A moment hierarchy for Cr₁₄ as a ring of 14 with third-neighbour bonds

All 14 sites are Cr³⁺ (s = 3/2). H = Σ J Sᵢ·Sⱼ over 28 bonds (model values, cm⁻¹):
J = 12 on 1–2, 1–14, 2–3, 3–4, 4–5, 5–6, 6–7, 7–8, 8–9, 9–10, 10–11, 11–12, 12–13, 13–14
J = 6 on 1–4, 1–12, 2–5, 2–13, 3–6, 3–14, 4–7, 5–8, 6–9, 7–10, 8–11, 9–12, 10–13, 11–14
It has 2.7×10⁸ states and 28 site symmetries. Enclose its ground-state energy E₀.

Bounds, including those in the coupled state's steps, are rounded outwards (lower ones down, upper ones up). Gaps and percentages come from the printed bounds.

Luttinger–Tisza. The matrix J has det(x − J) = (x + 36)(x − 36)(x³ + 18x² − 144x + 216)²(x³ − 18x² − 144x − 216)². Its lowest eigenvalue is −36, so J + μ ⪰ 0 for μ = 36. Then H + ½Σ μSᵢ² is a sum of squares, and E₀ ≥ −½Σ μ s(s+1) = −½(14×36×3.75) ≥ −945.00. With s² instead, unentangled states have ⟨H⟩ ≥ −567.00.

Or split H into solvable pieces and their symmetry images, and add up the minima. S(A) sums the spins on the sites A:
  3 S(1,3)·S(2,4,14) ≥ −3×3×(9/2 + 1) = −49.5 [14 images]
Pairs in several pieces get their full J: 4×3 = 12 on 1–2; 2×3 = 6 on 1–4 (and pairs equivalent by symmetry). So E₀ ≥ −14×49.5 = −693. Luttinger–Tisza's optimum would make 3 S(1,3)·S(2,4,14) ≈ −68, below its minimum.

From above, couple spins of sizes a and b to c (a ⊗ b → c), step by step. In a coupled state Sᵢ acts as gᵢS(A) (projection theorem), with g = 1 at first. Joining A to B adds the energy K times the product S(A)·S(B), where K = Σ J gᵢgⱼ over the bonds between them:
  Align S(1,3,11,13) to 6: g = 1/4.
  Align S(2,4,6,8) to 6: g = 1/4.
  S(2,4,6,8) with S₅, 6 ⊗ 3/2 → 9/2: product (24.75 − 42 − 3.75)/2 = −10.5, K = 2×6×(1/4) + 2×12×(1/4) = 9, energy −94.5; g scales by (42 − 10.5)/24.75 = 14/11 and −3/11.
  S(1,3,11,13) with S₁₄, 6 ⊗ 3/2 → 9/2: product (24.75 − 42 − 3.75)/2 = −10.5, K = 2×12×(1/4) + 2×6×(1/4) = 9, energy −94.5; g scales by (42 − 10.5)/24.75 = 14/11 and −3/11.
  S(1,3,11,13,14) with S₉, 9/2 ⊗ 3/2 → 6: product (42 − 24.75 − 3.75)/2 = 6.75, K = 0, energy 0; g scales by (24.75 + 6.75)/42 = 3/4 and 1/4.
  S(2,4,5,6,8) with S₁₀, 9/2 ⊗ 3/2 → 6: product (42 − 24.75 − 3.75)/2 = 6.75, K = 0, energy 0; g scales by (24.75 + 6.75)/42 = 3/4 and 1/4.
  S(1,3,9,11,13,14) with S₁₂, 6 ⊗ 3/2 → 9/2: product (24.75 − 42 − 3.75)/2 = −10.5, K = 6×(21/88) + 6×(1/4) + 2×12×(21/88) = 381/44, energy −8001/88; g scales by (42 − 10.5)/24.75 = 14/11 and −3/11.
  S(1,3,9,11,12,13,14) with S₇, 9/2 ⊗ 3/2 → 6: product (42 − 24.75 − 3.75)/2 = 6.75, K = 0, energy 0; g scales by (24.75 + 6.75)/42 = 3/4 and 1/4.
  S(1,3,7,9,11,12,13,14) with S(2,4,5,6,8,10), 6 ⊗ 6 → 0: product (0 − 42 − 42)/2 = −42, K > 8.1923, energy < −344.07.
So E₀ ≤ −2×94.5 − 8001/88 − 344.07 < −623.99, with S = 0.

Matrix-product states of spin 0 keeping 10, 30, 100 and 300 multiplets (9 s) certify E₀ ≤ −650.75, −652.65, −652.71 and −652.71. From below, minimize ⟨H⟩ over moments that obey ⟨O†O⟩ ≥ 0 for O in a growing span of operators, and two commutator conditions that any ground state meets. Quadratics are Sᵢ·Sⱼ, Sᵢ×Sⱼ and the symmetric traceless tensors SᵢᵃSⱼᵇ (also with i = j). Gaps are relative to the best trial energy, −652.71:
  the identity and the 14 spins, which is Luttinger–Tisza with the best μ (7 moments, <0.1 s): E₀ ≥ −945.00, gap 45%
  + quadratics on the 28 bonds (78 moments, <0.1 s): E₀ ≥ −658.68, gap 0.91%
  + quadratics on 70 pairs within distance 2 (189 moments, 0.2 s): E₀ ≥ −654.42, gap 0.26%
  + quadratics on all 91 pairs (194 moments, 0.3 s): no gain at this precision
  + ⟨[H, Sᵢ·Sⱼ×Sₖ]⟩ = 0 (194 moments, 0.3 s): E₀ ≥ −654.39, gap 0.26%
  + ⟨[O†, [H, O]]⟩ ≥ 0 (194 moments, 1 s): E₀ ≥ −653.87, gap 0.18%
  + Sᵢ(Sⱼ·Sₖ) and Sᵢ·Sⱼ×Sₖ on connected sites (1640 moments, 7 s): E₀ ≥ −652.85, gap 0.021%
So −46.633 ≤ E₀/14 ≤ −46.622. Entanglement gains at least −567 + 652.71 = 85.71 cm⁻¹, and the enclosure's width, 0.14, is 0.16% of that.

The quadratics gain 290.58 in reaching −654.42. That bound falls to −676.35 (8% of the gain lost) without Sᵢ·Sⱼ, falls to −799.68 (50% of the gain lost) without Sᵢ×Sⱼ and barely changes without the tensors.

Uncertified mean ⟨Sᵢ·Sⱼ⟩ in the last relaxation (trial state in brackets):
  distance 1: −2.72 (−2.71) on 14 pairs like 1–2, −2.34 (−2.34) on 14 pairs like 1–4
  distance 2: 2.18 (2.18) on 14 pairs like 1–3, 2.05 (2.05) on 14 pairs like 1–5, 1.95 (1.95) on 14 pairs like 1–7
  distance 3: −2.02 (−2.02) on 14 pairs like 1–6, −1.98 (−1.98) on 7 pairs like 1–8
The pieces' gap of 6.2% arises as the trial state's unrounded correlations give 3 S(1,3)·S(2,4,14) ≈ −46.6 against −49.5.

With ⟨H⟩ at most the trial energy, quadratics and commutators certify that in any ground state ⟨Sᵢ·Sⱼ⟩, averaged over the 14 pairs like 1–4, is in [−2.37, −2.3], below the unentangled limit −2.25. Likewise S(S+1) ≤ 0.5, so the total spin is 0. As no loop is frustrated, Lieb–Mattis agrees.